Pairing of 21 active electrons in Hückel levels of a truncated icosahedron: quasi-spin bounds

Above a frozen core, the model keeps five levels (g_g+h_g, h_u, t_1u, t_1g, h_g) at ε = 0, 0.38, 1.14, 1.38, 2.3 (in model units), with room for 9, 5, 3, 3, 5 time-reversed pairs. Of the 21 electrons, one in t_1u stays unpaired (seniority 1), and its fixed energy 1.14 is left out. With p_j pairs in level j, and S₊ = Σ S_j₊ creating a pair in any state,
H = 0.76 p₂ + 2.28 p₃ + 2.76 p₄ + 4.6 p₅ − G S₊S₋, G = 0.05.
Bound the lowest energy E in this sector.

Bounds are rounded outwards (lower ones down, upper ones up), and the terms that go into them to the safe side. Gaps come from the printed numbers, unless stated otherwise.

Blocking leaves Ω = 9, 5, 2, 3, 5 places for 10 pairs. The levels are quasi-spins 9/2, 5/2, 1, 3/2, 5/2, with S_j₊S_j₋ = p_j(Ω_j − p_j + 1). The Fermi sea p = (9, 1, 0, 0, 0) gives E ≤ 0.76 − 0.05·(9·1 + 1·5) = 0.06. The total quasi-spin is ≤ 12, so its Casimir gives S₊S₋ ≤ 10·15 = 150 and E ≥ 0.76 − 0.05·150 = −6.74. The state φ that attains 150 fills each level to 5/12, and has energy (5/12)·39.64 − 7.5 ≤ 9.017.

Pair vibrations (RPA). Close the lowest two levels, with 14 pairs and energy 3.8. Let b = S_j₋/√Ω_j above and S_j₊/√Ω_j below. Then b†b is at most the number of excitations and [b, b†] ≤ 1, so Bogoliubov's sum of squares for true bosons, if stable, still bounds H from below. Give the bosons the coupling 0.048, and bound the other 0.002 of G by the Casimir. The modes solve
9/z + 5/(z − 0.76) + 2/(2.28 − z) + 3/(2.76 − z) + 5/(4.6 − z) = 1/0.048.
At z = 1.3585 the left side is at most 6.6250 + 8.3543 + 2.1704 + 2.1406 + 1.5425 < 1/0.048, so this chemical potential is stable, and the roots below that are ≤ 0.3143 and 1.3585. Their shifts from the closed levels give the zero-point energy, and the four missing pairs count at the chemical potential, so E ≥ 3.8 − 4·1.3585 − (0.3143 − 0) − (1.3585 − 0.76) − 0.002·150 ≥ −2.847.

Two-level pieces. Write H as a sum of four pieces, each with one step of the spectrum and a share of G, so that E is at least the sum of their minima. With q pairs above level k, a piece is tridiagonal in q, for two quasi-spins that Perron–Frobenius makes maximal.
k | piece | quasi-spins | q | lowest ≥
1 | 0.76 q − 0.0215 S₊S₋ | 9/2, 15/2 | 1 to 10 | −0.1240
2 | 1.52 q − 0.026 S₊S₋ | 7, 5 | 0 to 10 | −1.5872
3 | 0.48 q − 0.002 S₊S₋ | 8, 4 | 0 to 8 | −0.1449
4 | 1.84 q − 0.0005 S₊S₋ | 19/2, 5/2 | 0 to 5 | −0.0501
Piece 4 has diagonal (−0.05, 1.788, 3.628, 5.47, 7.314, 9.16) and off-diagonal −0.0005·(√500, √792, √864, √728, √420). Shifted by 0.0501, its pivots are 0.000100, 0.588, 3.68, 5.52, 7.36, 9.2 > 0.
Summing all four, E ≥ −1.907.

Barta. No off-diagonal element of H is positive, so E is at least the least local energy Hψ/ψ of any ψ > 0. With the amplitude Π x_j^p_j on each placement of the 10 pairs, Hψ/ψ = Σ 2ε_j p_j − G[10 + (Σ p_j/x_j)(Σ (Ω_j − p_j) x_j)]. For x = 1, 0.402, 0.214, 0.198, 0.118, the five lowest of the 367 fillings p and the highest are
(5, 5, 0, 0, 0): 3.8 − 0.05·(10 + 17.4379·5.612) ≥ −1.594
(9, 1, 0, 0, 0): 0.76 − 0.05·(10 + 11.4876·3.22) ≥ −1.590
(0, 5, 2, 3, 0): 16.64 − 0.05·(10 + 36.9352·9.59) ≥ −1.571
(0, 5, 2, 0, 3): 22.16 − 0.05·(10 + 47.2074·9.83) ≥ −1.543
(0, 5, 2, 2, 1): 18.48 − 0.05·(10 + 40.3592·9.67) ≥ −1.534
(5, 0, 0, 0, 5): 23 − 0.05·(10 + 47.3729·7.032) ≥ 5.843
So E ≥ −1.594.

Cauchy–Schwarz. With weights w = 0.486, 0.329, 0.057, 0.067, 0.061 of sum 1, S₊S₋ ≤ Σ S_j₊S_j₋/w_j, so H ≥ Σ f_j(p_j) with convex f_j:
f₁ = −(0.05/0.486) p(10 − p), increments −0.926, −0.720, −0.514, −0.309, …, 0.720
f₂ = 0.76 p − (0.05/0.329) p(6 − p), increments 0.0001, 0.304, 0.608, 0.912, 1.216
f₃ = 2.28 p − (0.05/0.057) p(3 − p), increments 0.526, 2.280
f₄ = 2.76 p − (0.05/0.067) p(4 − p), increments 0.521, 2.014, 3.506
f₅ = 4.6 p − (0.05/0.061) p(6 − p), increments 0.502, 2.141, 3.780, 5.420, 7.059
The 10 smallest increments end at 0.502 (next: 0.514) and give p = (7, 2, 0, 0, 1), so E ≥ −2.1605 + 0.3041 + 0 + 0 + 0.5016 ≥ −1.355.

The projected BCS state (S₁₊ + 0.38 S₂₊ + 0.1 S₃₊ + 0.082 S₄₊ + 0.046 S₅₊)¹⁰|blocked⟩/10! has a squared norm of about 4.84, the t¹⁰ coefficient of (1 + t)⁹ (1 + 0.1444 t)⁵ (1 + 0.01 t)² (1 + 0.006724 t)³ (1 + 0.002116 t)⁵. It has ⟨p⟩ ≈ 7.70, 2.09, 0.0835, 0.0850, 0.0452 and, from unrounded values, Σ 2ε_j⟨p_j⟩ ≤ 2.2208 and ⟨S₊S₋⟩ ≥ 61.31937, so E ≤ 2.2208 − 0.05·61.31937 ≤ −0.8451. Barta's least and greatest local energies Hψ/ψ for a converged ψ > 0 (367 components, 30 ms) give −0.8572 ≤ E ≤ −0.8571, with ⟨p⟩ ≈ 7.71, 2.07, 0.0865, 0.0839, 0.0447. That upper bound is a gain of 0.9171 on the sea, of which this projected state misses 1.3%.

The column G = 0.05 gives the gap from each lower bound above to −0.8571, as a share of that gain. The other two use their own gains, and retuned, unrounded bounds.
method | G = 0.0125 | G = 0.05 | G = 0.2 | time
Casimir | 6077% | 641% | 79% | <1 ms
bosons | 28% | 217% | 54% | 80 ms
two-level pieces | 643% | 114% | 8.2% | 0.1 s
Barta | 400% | 80% | 7.7% | 60 ms
Cauchy–Schwarz | 572% | 54% | 43% | 80 ms